Casimir bounds for Fe₆ as a sulfide-bridged prismane

Sites 1, 2, 6 are Fe²⁺ (s = 2); sites 3, 4, 5 are Fe³⁺ (s = 5/2). H = Σ J Sᵢ·Sⱼ over 12 bonds (model values, cm⁻¹):
J = 400 on 3–4, 3–5, 4–5
J = 150 on 1–3, 1–5, 2–4, 2–6, 4–6
J = 100 on 2–3, 5–6
J = 50 on 1–2, 1–6
Bound E₀, the lowest of its 27,000 energies, by splitting H into solvable pieces.

Bounds are rounded outwards (lower ones down, upper ones up). Gaps, the slack and its shares come from the printed numbers.

If H is a sum of pieces, E₀ is at least the sum of their lowest eigenvalues. S(A) sums the spins on the sites A, so S(A)² = Σ s(s+1) + 2Σ Sᵢ·Sⱼ. Two such spins of sizes a and b, coupled to c (written a ⊗ b → c), have S(A)·S(B) = [c(c+1) − a(a+1) − b(b+1)]/2. Images are under (2 6)(3 5).

Minimizing each bond, E₀ ≥ −2×50×2×(2 + 1) − 4×150×2×(5/2 + 1) − 2×100×2×(5/2 + 1) − 150×2×(2 + 1) − 3×400×(5/2)×(5/2 + 1) = −17600. That would need S₃·S(1,2,4,5) = −2×7 − 2×8.75 = −31.5, below its minimum −25.

A star is a site with some of its neighbours. A linear program shares the couplings among stars:
  50 S₂·S(1,3,4,6) ≥ −50×2×(9 + 1) = −1000; likewise S₆·S(1,2,4,5)
  150 S₃·S(1,4,5) ≥ −150×(5/2)×(7 + 1) = −3000; likewise S₅·S(1,3,4)
  50 S₃·S(2,4,5) ≥ −50×(5/2)×(7 + 1) = −1000; likewise S₅·S(3,4,6)
  100 S₄·S(2,3,5) ≥ −100×(5/2)×(7 + 1) = −2000; likewise S₄·S(3,5,6)
  50 S₂·S₆ ≥ −50×2×(2 + 1) = −300
Pairs in several pieces get their full J: 2×50 = 100 on 2–3; 100 + 50 = 150 on 2–4; 3×50 = 150 on 2–6; 150 + 2×100 + 50 = 400 on 3–4; 2×150 + 2×50 = 400 on 3–5 (and pairs equivalent by symmetry). So E₀ ≥ −2×1000 − 2×3000 − 2×1000 − 2×2000 − 300 = −14300. No weights do better: ⟨Sᵢ·Sⱼ⟩ = −4 on 1–2, 1–6; −5 on 1–3, 1–5, 2–3, 2–4, 4–6, 5–6; −6 on 2–6; −7.5 on 3–4, 3–5, 4–5 obeys all such inequalities at this energy. But it makes S(3,4,5)² = 26.25 + 2×(−3×7.5) = −18.75, below its minimum 0.75.

Adding triangles:
  50 S₁·S(3,5) ≥ −50×2×(5 + 1) = −600
  25 S(1,2,3)² ≥ 25×(1/2)×(3/2) = 18.75; likewise S(1,5,6)²
  25 S(1,3,5)² ≥ 0
  25 S(2,3,4)² ≥ 0; likewise S(4,5,6)²
  50 S(2,4,6)² ≥ 50×(1/2)×(3/2) = 37.5
  175 S(3,4,5)² ≥ 175×(1/2)×(3/2) = 131.25
  50 S₂·S₆ ≥ −50×2×(2 + 1) = −300
Pairs in several pieces get their full J: 3×50 = 150 on 1–3; 2×50 = 100 on 2–3; 100 + 50 = 150 on 2–4, 2–6; 350 + 50 = 400 on 3–4, 3–5 (and pairs equivalent by symmetry). Subtract the squares' s(s+1) terms, 275×6 + 775×8.75 = 8431.25. So E₀ ≥ −600 + 2×18.75 + 37.5 + 131.25 − 300 − 8431.25 = −9125. Bicliques such as S(1,4)·S(2,3,5,6) gain nothing.

S(A)², S(B)² and S(A)·S(B) commute, so mixed pieces are solvable too, bonded or not:
  8 S₃·S(1,2,4,5) + 2 S(1,2,4,5)² is least at 5/2 ⊗ 5 → 5/2: 8×(−15) + 2×30 = −60 [2 images]
  18 S₄·S(2,3,5,6) + 5 S(2,3,5,6)² is least at 5/2 ⊗ 4 → 3/2: 18×(−12.5) + 5×20 = −125
  46 S(1,4)·S(2,6) − 4 S(1,4)² + 70 S(2,6)² is least at 9/2 ⊗ 1 → 7/2: 46×(−5.5) − 4×24.75 + 70×2 = −212
  138 S(1,4)·S(3,5) + 105 S(3,5)² is least at 9/2 ⊗ 3 → 3/2: 138×(−16.5) + 105×12 = −1017
  82 S(2,5)·S(3,4) − 7 S(2,5)² + 75 S(3,4)² is least at 9/2 ⊗ 3 → 3/2: 82×(−16.5) − 7×24.75 + 75×12 = −626.25 [2 images]
Pairs in several pieces get their full J: 46 + 4 = 50 on 1–2; 138 + 8 + 4 = 150 on 1–3; 2×4 − 8 = 0 on 1–4; 82 + 10 + 8 = 100 on 2–3; 82 + 46 + 18 + 4 = 150 on 2–4; 10 + 4 − 14 = 0 on 2–5; 140 + 10 = 150 on 2–6; 150 + 138 + 82 + 18 + 8 + 4 = 400 on 3–4; 210 + 2×82 + 10 + 2×8 = 400 on 3–5 (and pairs equivalent by symmetry). Subtract the squares' s(s+1) terms, 510×8.75 + 140×6 = 5302.5. So E₀ ≥ −2×60 − 125 − 212 − 1017 − 2×626.25 − 5302.5 = −8029.

Any state's mean energy bounds E₀ from above. A collinear state with 2, 3, 5 down frustrates 1–6, 2–3, 3–5, 4–6 and gives −2×2500 − 3×750 − 600 − 500 − 200 + 200 + 500 + 750 + 2500 = −4600. In a coupled state Sᵢ acts as gᵢS(A) (projection theorem), with g = 1 at first. Joining A to B adds the energy K times the product S(A)·S(B), where K = Σ J gᵢgⱼ over the bonds between them:
  Align S(1,4) to 9/2: g = 4/9 for s = 2 and 5/9 for s = 5/2.
  Align S(2,5) to 9/2: g = 4/9 for s = 2 and 5/9 for s = 5/2.
  Align S(3,6) to 9/2: g = 4/9 for s = 2 and 5/9 for s = 5/2.
  S(2,5) with S(3,6), 9/2 ⊗ 9/2 → 5: product (30 − 24.75 − 24.75)/2 = −9.75, K = 2×100×(4/9)×(5/9) + 150×(4/9)×(4/9) + 400×(5/9)×(5/9) = 16400/81, energy −53300/27; g scales by 1/2 and 1/2.
  S(1,4) with S(2,3,5,6), 9/2 ⊗ 5 → 1/2: product (0.75 − 24.75 − 30)/2 = −27, K = 2×50×(2/9)×(4/9) + 2×150×(5/18)×(4/9) + 2×150×(2/9)×(5/9) + 2×400×(5/18)×(5/9) = 5600/27, energy −5600.
So E₀ ≤ −53300/27 − 5600 < −7574.0, with S = 1/2.

method | certified E₀ | relative gap to −7727.2
12 bonds | ≥ −17600.0 | 128%
+ 66 stars | ≥ −14300.0 | 85%
+ 8 triangles | ≥ −9125.0 | 18%
+ 30 bicliques | ≥ −9125.0 | 18%
7 pieces as above | ≥ −8029.0 | 3.9%
best mixed pieces found (<0.1 s) | ≥ −8027.3 | 3.9%
SDP, ⟨O†O⟩ ≥ 0 for O linear in the spins (9 moments, <0.1 s) | ≥ −8940.0 | 16%
SDP, O quadratic (75 moments, <0.1 s) | ≥ −7788.9 | 0.80%
collinear | ≤ −4600.0 | 40%
coupled | ≤ −7574.0 | 2.0%
diagonalization (blocks ≤ 416, 0.2 s) | −7727.3 to −7727.2 | 0

Uncertified ⟨Sᵢ·Sⱼ⟩, averaged over images, in the ground state (coupled state in brackets): −1.60 (−2.67) on 1–2, −3.12 (−3.33) on 1–3, −3.22 (−2.41) on 2–3, −1.90 (−3.33) on 2–4, −4.21 (−1.93) on 2–6, −4.30 (−4.17) on 3–4, −3.37 (−3.01) on 3–5. The last split's slack, −7727.2 + 8029 = 301.8, divides among its pieces by how far their means in that state (from unrounded correlations) exceed their minima:
piece | mean | minimum | share with images
82 S(2,5)·S(3,4) − 7 S(2,5)² + 75 S(3,4)² | −549 | −626.25 | 51%
138 S(1,4)·S(3,5) + 105 S(3,5)² | −917 | −1017 | 33%
46 S(1,4)·S(2,6) − 4 S(1,4)² + 70 S(2,6)² | −169 | −212 | 14%
8 S₃·S(1,2,4,5) + 2 S(1,2,4,5)² | −58.8 | −60 | 1%
18 S₄·S(2,3,5,6) + 5 S(2,3,5,6)² | −123.3 | −125 | 1%

Diagonalization finds S = 1/2 for the ground state. It puts other total spins, led by 3/2, above −7540.3, so at least 186.9 cm⁻¹ higher.